Bounds on the lowest ²B₂ and ⁴B₂ levels of Li₃⁶⁺ (isosceles triangle with apex angle 90°, R = 1.5 bohr)

Three electrons move in the continuum around fixed nuclei: Li(1) and Li(3) are each a distance R from Li(2), at an angle of 90°, where R = 1.5. In atomic units Ĥ = h₁ + h₂ + h₃ + 1/r₁₂ + 1/r₁₃ + 1/r₂₃, with h = −∇²/2 − 3/r_Li(1) − 3/r_Li(2) − 3/r_Li(3). Energies omit the nuclear repulsion, 2·9/1.5 + 9/2.121 ≈ 16.243. The point group is C2v, with Li(1) at (0, 1.06, −0.35), Li(2) at (0, 0, 0.71) and Li(3) at (0, −1.06, −0.35). In each of the sectors ²B₂ (transforming like y) and ⁴B₂, the levels are E₀ ≤ E₁ ≤ …, with each multiplet counted once. Enclose E₀.

Bounds are rounded outwards (lower ones and ρ down, upper ones up). Percentage gaps come from the printed numbers.

The simplest bound unites the centres. With the hydrogen-like g_A = −∇²/2 − 9/r_A, h = (1/3)g_Li(1) + (1/3)g_Li(2) + (1/3)g_Li(3), so dropping the repulsion and filling each g's shells gives at least −91.125 for doublets (1s² 2s) and −60.75 for quartets (1s 2s 2p). The states of h below −1.9 are counted by the eigenvalues above 1 of its Birman–Schwinger kernel. Expanding that in 1950 Sturmians, with a bound on the rest, shows that eigenvalue number 29 is at most 0.991, so there are only 28: 12×a₁ + 7×b₂ + 6×b₁ + 3×a₂. Gaussian orbitals |i⟩ approximate those, and 4×b₂ + 5×a₁ + b₁ + a₂ more allow for correlation. Bounds on their residuals prove h ≥ Σ eᵢ|i⟩⟨i| − 1.9(1 − P), where P projects on all 39. These are the main ones used below, with their radius about the centre of charge, their mean inverse distance from each kind of centre (which shows where they sit) and their e:

orbital | √⟨r²⟩ | ⟨1/r_Li(1)⟩ | ⟨1/r_Li(2)⟩ | e
1a₁ | 0.898 | 0.91 | 2.39 | −8.790
1b₂ | 1.20 | 1.77 | 0.70 | −7.916
2a₁ | 1.14 | 1.50 | 1.42 | −7.755
1b₁ | 1.29 | 0.70 | 0.89 | −4.785
3a₁ | 1.2 | 0.93 | 0.88 | −4.762
2b₂ | 1.4 | 0.78 | 1.00 | −4.372
4a₁ | 1.5 | 0.74 | 0.94 | −3.914

Without repulsion a configuration has its bare energy, the sum of its e. Bazley's projection restores part of the repulsion: by Cauchy–Schwarz, 1/r₁₂ is at least the operator that is (Q r₁₂ Q)⁻¹ on a set Q of orbital pairs and 0 elsewhere. One use of it is to split Ĥ into pairs, as half the sum of hᵢ + hⱼ + 2/rᵢⱼ. Each term is then above −15.450 (³B₂) as a triplet and −15.691 (¹A₁) as a singlet. That gives (3/4)(−15.450 − 15.691) ≥ −23.356 for doublets, which have on average 3/2 pairs of each kind, and (3/2)(−15.450) ≥ −23.175 for quartets, whose three pairs are all triplets. With the three projected repulsions kept together, a state with an electron outside P is only known to lie above the other two electrons' bound plus that electron's −1.9. That is a ceiling on the bounds, at −16.496 − 1.9 = −18.396 for doublets and −16.064 − 1.9 = −17.964 for quartets. With all pairs in Q, the sectors with the lowest bounds are:

sector | lowest configuration | bare | configurations | E₀ ≥
²B₂ | (1a₁)² 1b₂ | −8.790 − 8.790 − 7.916 = −25.496 | 5286 | −23.041
²A₁ | (1a₁)² 2a₁ | −8.790 − 8.790 − 7.755 = −25.335 | 5410 | −22.790
²B₁ | (1a₁)² 1b₁ | −8.790 − 8.790 − 4.785 = −22.365 | 4590 | −19.875
²A₂ | 1a₁ 1b₂ 1b₁ | −8.790 − 7.916 − 4.785 = −21.491 | 4474 | −19.440
⁴B₂ | 1a₁ 1b₂ 2a₁ | −8.790 − 7.916 − 7.755 = −24.461 | 2434 | −22.583
⁴A₂ | 1a₁ 1b₂ 1b₁ | −8.790 − 7.916 − 4.785 = −21.491 | 2161 | −19.508
⁴B₁ | 1a₁ 2a₁ 1b₁ | −8.790 − 7.755 − 4.785 = −21.330 | 2162 | −19.273
⁴A₁ | 1a₁ 2a₁ 3a₁ | −8.790 − 7.755 − 4.762 = −21.307 | 2382 | −19.203

The next bare energies in ²B₂ are 1a₁ 1b₂ 2a₁ at −24.461, 1b₂ (2a₁)² at −23.426 and (1a₁)² 2b₂ at −21.952. The next bare energies in ⁴B₂ are 1a₁ 1b₂ 3a₁ at −21.468, 1a₁ 2a₁ 2b₂ at −20.917 and 1a₁ 1b₂ 4a₁ at −20.620. With Q limited to pairs of the lowest orbitals (57 s in all), the ceiling and the first two levels' bounds are:

orbitals | ²B₂ ceiling | E₀ ≥ | E₁ ≥ | ⁴B₂ ceiling | E₀ ≥ | E₁ ≥
2 | −18.482 | −23.862 | −23.696 | −18.446 | −23.862 | −20.919
3 | −18.459 | −23.176 | −22.091 | −18.001 | −22.688 | −20.864
4 | −18.457 | −23.174 | −22.090 | −18.001 | −22.688 | −20.864
6 | −18.448 | −23.140 | −22.063 | −17.986 | −22.656 | −20.001
9 | −18.433 | −23.120 | −22.018 | −17.983 | −22.641 | −19.517
13 | −18.429 | −23.103 | −21.983 | −17.977 | −22.623 | −19.471
28 | −18.422 | −23.088 | −21.956 | −17.973 | −22.612 | −19.441
33 | −18.414 | −23.071 | −21.927 | −17.969 | −22.599 | −19.413
39 | −18.396 | −23.041 | −21.849 | −17.964 | −22.583 | −19.391

For a normalized ψ of K symmetrized correlated Gaussians, λ = ⟨Ĥ⟩ is an upper bound and r = (Ĥ − λ)ψ is the residual. If λ < ρ ≤ E₁, then (Ĥ − E₀)(Ĥ − ρ) ≥ 0, which gives Temple's E₀ ≥ λ − ‖r‖²/(ρ − λ). Even with half its kinetic energy, h is certified to stay above −15.2. So with T the electrons' kinetic energy and any s > 0, Ĥ + c ≥ (T + s)/2 for c = 45.6 + s/2. Dividing the product by Ĥ + c discounts the residual's short wavelengths, and gives the weighted bound E₀ ≥ λ − μ(ρ + c)/(ρ − λ) for a certified μ ≥ 2⟨r|(T + s)⁻¹|r⟩. Both norms are rounded up far enough to cover the rounding of λ.

²B₂ has ρ = −21.849, s = 10 and c = 50.6:

K | λ | ‖r‖² | μ | Temple's bound | weighted bound | seconds
2 | −21.561 | 65.3 | 1.58 | no bound | no bound | 0.2
4 | −22.344 | 60.0 | 0.686 | −143.6 | −62.189 | 0.5
8 | −22.663 | 45.7 | 0.351 | −78.9 | −35.061 | 1
16 | −22.819 | 35.5 | 0.157 | −59.5 | −27.473 | 2.4
32 | −22.881 | 21.7 | 0.0560 | −44.0 | −24.442 | 6.4
64 | −22.905 | 12.8 | 0.0159 | −35.1 | −23.338 | 23
128 | −22.9118 | 6.56 | 0.00365 | −29.09 | −23.0106 | 85

In the last row ρ − λ = 1.0628, so the weighted bound subtracts 0.00365·28.751/1.0628 ≤ 0.0988.

⁴B₂ has ρ = −19.391, s = 10 and c = 50.6:

K | λ | ‖r‖² | μ | Temple's bound | weighted bound | seconds
2 | −21.630 | 68.9 | 1.18 | −52.5 | −38.078 | 0.2
4 | −22.250 | 53.6 | 0.395 | −41.0 | −26.562 | 0.4
8 | −22.421 | 37.5 | 0.113 | −34.8 | −23.585 | 0.9
16 | −22.467 | 20.7 | 0.0291 | −29.20 | −22.763 | 2.4
32 | −22.4807 | 12.4 | 0.00906 | −26.50 | −22.5723 | 6.8
64 | −22.4842 | 5.57 | 0.00195 | −24.29 | −22.5039 | 24
128 | −22.48501 | 3.16 | 0.000423 | −23.51 | −22.48928 | 81

In the last row ρ − λ = 3.09401, so the weighted bound subtracts 0.000423·31.209/3.09401 ≤ 0.00427.

Here are the lower bounds together. In brackets is each one's gap to the best upper bound, relative to the ionization energy (the ion's ground energy, from a separate trial function, less this level's upper bound: −16.407 + 22.911 = 6.504 for ²B₂) and the mean electron repulsion (1.861 for ⁴B₂).

method | ²B₂ | ⁴B₂
united centres | −91.125 (1049%) | −60.75 (2056%)
bare | −25.496 (40%) | −24.461 (106%)
pairs | −23.356 (6.8%) | −23.175 (37%)
Bazley, 39 orbitals | −23.041 (2.0%) | −22.583 (5.3%)
Temple | −29.09 (95%) | −23.51 (55%)
weighted | −23.0106 (1.5%) | −22.48928 (0.23%)
E₀ ∈ | [−23.0106, −22.9118] | [−22.48928, −22.48501]

⁴B₂ − ²B₂ is in [0.42252, 0.52559], and the first row whose bound on ⁴B₂ proves that order is "Bazley, 39 orbitals". Adding at least 16.242 for the centres puts ²B₂ above −6.769, at least 6.731 above separated ground-state Li²⁺ + Li²⁺ + Li²⁺ (−9/2 − 9/2 − 9/2 = −13.5). Adding at least 16.242 for the centres puts ⁴B₂ above −6.248, at least 7.252 above separated ground-state Li²⁺ + Li²⁺ + Li²⁺. The lowest doublet is ²B₂, as the same methods give ²A₁ ≥ −22.790, ²B₁ ≥ −19.875 and ²A₂ ≥ −19.440. The lowest quartet is ⁴B₂, as the same methods give ⁴A₂ ≥ −19.508, ⁴B₁ ≥ −19.273 and ⁴A₁ ≥ −19.203. The last trial functions have these means, which are not bounds (Σ runs over the electrons or their pairs, and equivalent centres are averaged):

state | kinetic energy | r₁₂ | Σ1/rᵢⱼ | Σ1/r_Li(1) | Σ1/r_Li(2)
²B₂ | 12.211 | 1.65 | 2.179 | 3.996 | 4.442
⁴B₂ | 14.082 | 1.77 | 1.861 | 4.182 | 4.445